Ground-state bootstrap of coupled anharmonic modes

On the whole of ℝ³, with ħ = 1, H = ½(p_x² + p_y² + p_z²) + V and
  V = 0.5x² + x⁴ + y² + 0.25y⁴ + z² − 0.25x²y + x²y² + yz.
Bound the ground energy E₀ on both sides.

Bounds, including derived ones, are rounded outwards (lower ones down, upper ones up). Widths and growth factors come from the printed numbers, and keep two significant digits.

The ground state is invariant under x → −x. The partial derivatives of V are
  V_x = 4x³ + 2xy² − 0.5xy + x
  V_y = 2x²y + y³ − 0.25x² + 2y + z
  V_z = y + 2z
Stationarity, ⟨[H, O]⟩ = 0, gives
  O = xp_x: ⟨p_x²⟩ = 4⟨x⁴⟩ + 2⟨x²y²⟩ − 0.5⟨x²y⟩ + ⟨x²⟩
  O = yp_y: ⟨p_y²⟩ = 2⟨x²y²⟩ + ⟨y⁴⟩ − 0.25⟨x²y⟩ + 2⟨y²⟩ + ⟨yz⟩
  O = zp_z: ⟨p_z²⟩ = ⟨yz⟩ + 2⟨z²⟩
  O = p_y: 2⟨x²y⟩ + ⟨y³⟩ − 0.25⟨x²⟩ + 2⟨y⟩ + ⟨z⟩ = 0
  O = p_z: ⟨y⟩ + 2⟨z⟩ = 0
So E₀ = ⟨ε⟩, with ε = 3x⁴ + 3x²y² + 0.75y⁴ − 0.625x²y + x² + 2y² + 2yz + 2z².

Every state has ⟨O†O⟩ ≥ 0, and the ground state also has ⟨O†[H, O]⟩ ≥ 0, as O cannot lower its energy. For O = ∂_x + W, with a polynomial W, these are ⟨P⟩ ≥ 0 and ⟨N⟩ ≥ 0, where
  P = xV_x + W² − W_x, N = ½V_xx − 2WV_x + 0.5|∇W|², and likewise in the other variables.

From below:
  O = ∂_x + 1.7x − 0.07xy: P₁ = 4x⁴ + 2.0049x²y² − 0.738x²y + 3.89x² + 0.07y − 1.7
  O = ∂_y − 0.03 + 1.7y + 0.33z − 0.06x² + 0.02y²: P₂ = 0.0036x⁴ + 1.9976x²y² + 1.0004y⁴ − 0.454x²y − 0.0396x²z + 0.068y³ + 0.0132y²z + 0.0036x² + 4.8888y² + 2.122yz + 0.1089z² − 0.142y − 0.0198z − 1.6991
  O = ∂_z + 0.01 + 0.33y + 1.4z + 0.01x²: P₃ = 0.0001x⁴ + 0.0066x²y + 0.028x²z + 0.0002x² + 0.1089y² + 1.924yz + 3.96z² + 0.0066y + 0.028z − 1.3999
  ε − 0.5P₁ − 0.49P₂ − 0.49P₃ = 0.998187x⁴ + 1.018726x²y² + 0.259804y⁴ − 0.036774x²y + 0.005684x²z − 0.03332y³ − 0.006468y²z − 0.946862x² − 0.448873y² + 0.01746yz + 0.006239z² + 0.031346y − 0.004018z + 2.36851
This equals 2.13 + 0.02x²y² + vᵀGv, where the positive pivots of G's Gaussian elimination show that it is a sum of squares:
  v = (z, y², x², y, 1), G = [0.006239, −0.003234, 0.002842, 0.00873, −0.002009; −0.003234, 0.259804, 0.499363, −0.01666, −0.24; 0.002842, 0.499363, 0.998187, −0.018387, −0.473431; 0.00873, −0.01666, −0.018387, 0.031127, 0.015673; −0.002009, −0.24, −0.473431, 0.015673, 0.23851], pivots ≈ 0.0062, 0.26, 0.025, 0.018, 0.0089
Hence E₀ ≥ 2.13.

Give weight 1 to x and y and weight 2 to z and each momentum. Both conditions, for all O up to a total weight, and stationarity, for products of two such O, form a semidefinite program in the moments. Its least and greatest ⟨H⟩ bound E₀, and its duals are checked exactly. The width between the bounds is relative to the zero-point energy, E₀ − min V ≈ 2.33.

constraints | free moments | lower | upper | width | seconds
⟨V⟩ with position moments only | 13 | −0.0001 | none | — | 0.01
weight 2, without ⟨O†[H, O]⟩ ≥ 0 | 11 | 2.15 | none | — | 0.02
weight 2 (10 operators) | 13 | 2.15 | 2.62 | 0.20 | 0.04
weight 3 (22 operators) | 37 | 2.32951 | 2.344 | 0.0062 | 0.1
weight 4 (49 operators) | 74 | 2.3304980 | 2.330521 | 9.9×10⁻⁶ | 1
weight 5 (91 operators) | 157 | 2.33049965 | 2.33049969 | 1.7×10⁻⁸ | 9

Trial states give E₀ ≤ 2.365 (Hartree product) and E₀ ≤ 2.33049966 (24 oscillator states a variable). The bootstrap's upper bound passes the first at weight 3.

With constraints left out at weight 4, each bound's distance from the opposite end of the best interval, [2.33049965, 2.33049966], grows by the factor in brackets:

restriction | lower | upper
momenta appear in no product | 2.3265 (×2400) | 2.60 (×13000)
no O above weight 2 mixes three variables | 2.3304974 (×1.4) | 2.330526 (×1.2)
⟨O†O⟩ only without momenta | 2.279 (×31000) | 2.3340 (×160)
no O of weight 4 acts on x | 2.32971 (×480) | 2.341 (×490)
no O of weight 4 acts on y | 2.33033 (×100) | 2.3337 (×150)

The same constraints bound other means. The further columns are uncertified.

mean of | certified at weight 4 | a loose optimum at weight 2, without ⟨O†[H, O]⟩ ≥ 0 | Hartree product state
y | [0.02044, 0.02045] | 0.025 | 0.022
z | [−0.01023, −0.01022] | −0.012 | −0.011
x² | [0.24385, 0.24389] | 0.30 | 0.24
y² | [0.29209, 0.29210] | 0.31 | 0.28
z² | [0.37816, 0.37817] | 0.38 | 0.35
x²y² | [0.06764, 0.06766] | 0.041 | 0.067
yz | [−0.06710, −0.06709] | −0.075 | −0.00024
x²z² | [0.09194, 0.09196] | not fixed | 0.086
x⁴ | [0.16559, 0.16562] | 0.12 | 0.17

The covariance of x² and y² is in [−0.003601, −0.003566], so they are anticorrelated. The variance of x is at least 0.243, so the dipole sum rule makes its polarizability at least 4 × 0.243² ≥ 0.236. The harmonic approximation min V + ½Σω, with min V ≈ 0 and ω ≈ 1, 1, 1.73, gives 1.865, which is provably too low.